Weighted Anderson clusters for the spin-(½, 1, ½, ½) Heisenberg orthogonal-dimer chain

Each cell n ∈ ℤ has spins aₙ, bₙ, cₙ and dₙ of lengths ½, 1, ½ and ½ (ħ = 1), and

H = Σₙ [aₙ·bₙ + aₙ·cₙ + bₙ·dₙ + cₙ·dₙ + bₙ·cₙ + dₙ·aₙ₊₁].

Bound the ground-state energy per cell, e, by sharing each coupling among its copies in a finite cluster, equally and then optimally.

Gaps come from the printed, rounded bounds.

If the translates of K add up to H, then e is at least K's lowest level. All bounds are verified and rounded outwards. On the consecutive sites a₁, b₁, c₁, d₁, a₂ (written a₁…a₂), equal shares give

K = a₁·b₁ + a₁·c₁ + b₁·d₁ + c₁·d₁ + b₁·c₁ + d₁·a₂.

For total spin 0, with a₁ + b₁ and a₁ + b₁ + c₁ of lengths (½, 0), (½, 1) or (3/2, 1), the matrix is [[−5/2, −√3/12, √6/6], [−√3/12, −5/3, −√2/6], [√6/6, −√2/6, −13/12]]. The sectors of K begin at −(7 + 2√3)/4 ≈ −2.61603 for total spin 0 (3 multiplets), −2.223 for 1 (6), −0.507 for 2 (4) and 2.25 for 3 (1). So e ≥ −2.617.

On a₁…b₂, equal shares give

K = (1/2) (a₁·b₁ + a₂·b₂) + a₁·c₁ + b₁·d₁ + c₁·d₁ + b₁·c₁ + d₁·a₂.

The sectors of K begin at −2.5335 for total spin 0 (6 multiplets), −2.531 for 1 (13), −1.973 for 2 (11), −0.415 for 3 (5) and 2.25 for 4 (1). So e ≥ −2.534.

The lowest multiplet has ⟨a₁·b₁⟩ = 0.19 and ⟨a₂·b₂⟩ = −0.91. To first order, moving part of a positive coupling to a copy with a higher mean raises the level. Optimizing and rounding gives

K = 0.75 a₁·b₁ + 0.25 a₂·b₂ + a₁·c₁ + b₁·d₁ + c₁·d₁ + b₁·c₁ + d₁·a₂.

The sectors of K begin at −2.302 for total spin 0, −2.4513 for 1, −1.987 for 2, −0.435 for 3 and 2.25 for 4. So e ≥ −2.452.

Matrix-product states of bond dimension χ give e ≤ −2.178 (χ = 2), −2.310 (χ = 4), −2.326 (χ = 8) and −2.329 (χ = 16 to 48). For 11 of the 26 clusters tried, picked by their results, the table has the lower bound with equal shares, that level's total spin, and the bound with optimized shares. A gap is the distance to −2.329 as a fraction of |e| ≈ 2.329.

cluster | spins | states | equal shares | total spin | gap | optimized | gap | time
a₁…a₂ | 5 | 48 | −2.617 | 0 | 12% | −2.617 | 12% | 0.02 s
d₁…a₃ | 6 | 96 | −2.402 | ½ | 3.1% | −2.402 | 3.1% | 0.02 s
a₁…c₂ | 7 | 288 | −2.633 | ½ | 13% | −2.402 | 3.1% | 0.02 s
a₁…d₂ | 8 | 576 | −2.576 | 0 | 11% | −2.402 | 3.1% | 0.05 s
a₁…a₃ | 9 | 1152 | −2.419 | ½ | 3.9% | −2.370 | 1.8% | 0.1 s
c₁…c₃ | 9 | 1152 | −2.854 | ½ | 23% | −2.397 | 2.9% | 0.1 s
d₁…d₃ | 9 | 1152 | −2.419 | ½ | 3.9% | −2.370 | 1.8% | 0.1 s
b₁…b₃ | 9 | 1728 | −2.797 | 0 | 20% | −2.379 | 2.1% | 0.2 s
d₁…a₄ | 10 | 2304 | −2.428 | 0 | 4.3% | −2.370 | 1.8% | 0.2 s
a₁…c₃ | 11 | 6912 | −2.474 | 0 | 6.2% | −2.370 | 1.8% | 0.8 s
b₁…a₄ | 12 | 13824 | −2.499 | ½ | 7.3% | −2.355 | 1.1% | 1 s

So −2.355 ≤ e ≤ −2.329. The lower bound comes from the row b₁…a₄, whose shares are listed below. The cluster c₁…c₃, which cuts a₁·c₁, b₁·d₁, b₁·c₁ on the left and b₃·d₃, c₃·d₃ on the right, leaves an optimized gap of 0.068, which is 1.7 times the 0.041 of a₁…a₃, which cuts d₀·a₁ on the left and a₃·b₃, a₃·c₃ on the right.

On b₁…a₄, the rounded shares below, listed from left to right, prove e ≥ −2.355. At the optimum, some state of the lowest level gives all copies of a term one mean. The means are uncertified.

term | copies' means at equal shares | new shares | common mean at the optimum | trial state
aₙ·bₙ | −0.81, −0.90 | 0.5, 0.5 | −0.612 | −0.591
aₙ·cₙ | −0.41, 0.22 | 0.5, 0.5 | 0.153 | 0.148
bₙ·dₙ | −0.95, −0.80, −0.28 | 0.11, 0.59, 0.3 | −0.597 | −0.591
cₙ·dₙ | 0.24, −0.40, 0.07 | 0.11, 0.59, 0.3 | 0.149 | 0.148
bₙ·cₙ | −1.00, 0.50, −1.00 | 0.04, 0.6, 0.36 | −1.000 | −1.000
dₙ·aₙ₊₁ | −0.16, −0.17, −0.70 | 0.3, 0.59, 0.11 | −0.448 | −0.443

Periodic rings have the uncertified energies per cell −2.4014 for 2 cells (below [−2.355, −2.329]) and −2.2658 for 3 (above).

With coupling J on dₙ·aₙ₊₁, the cluster a₁…b₂ has these rounded best shares. The upper bounds use χ ≤ 16.

J | equal-share bound | shares of aₙ·bₙ | e ≥ | e ≤
0.25 | −2.401 | 0.9, 0.1 | −2.101 | −2.058
0.5 | −2.427 | 0.75, 0.25 | −2.228 | −2.133
1.5 | −2.727 | 0.6, 0.4 | −2.706 | −2.572
2 | −2.993 | 0.52, 0.48 | −2.992 | −2.854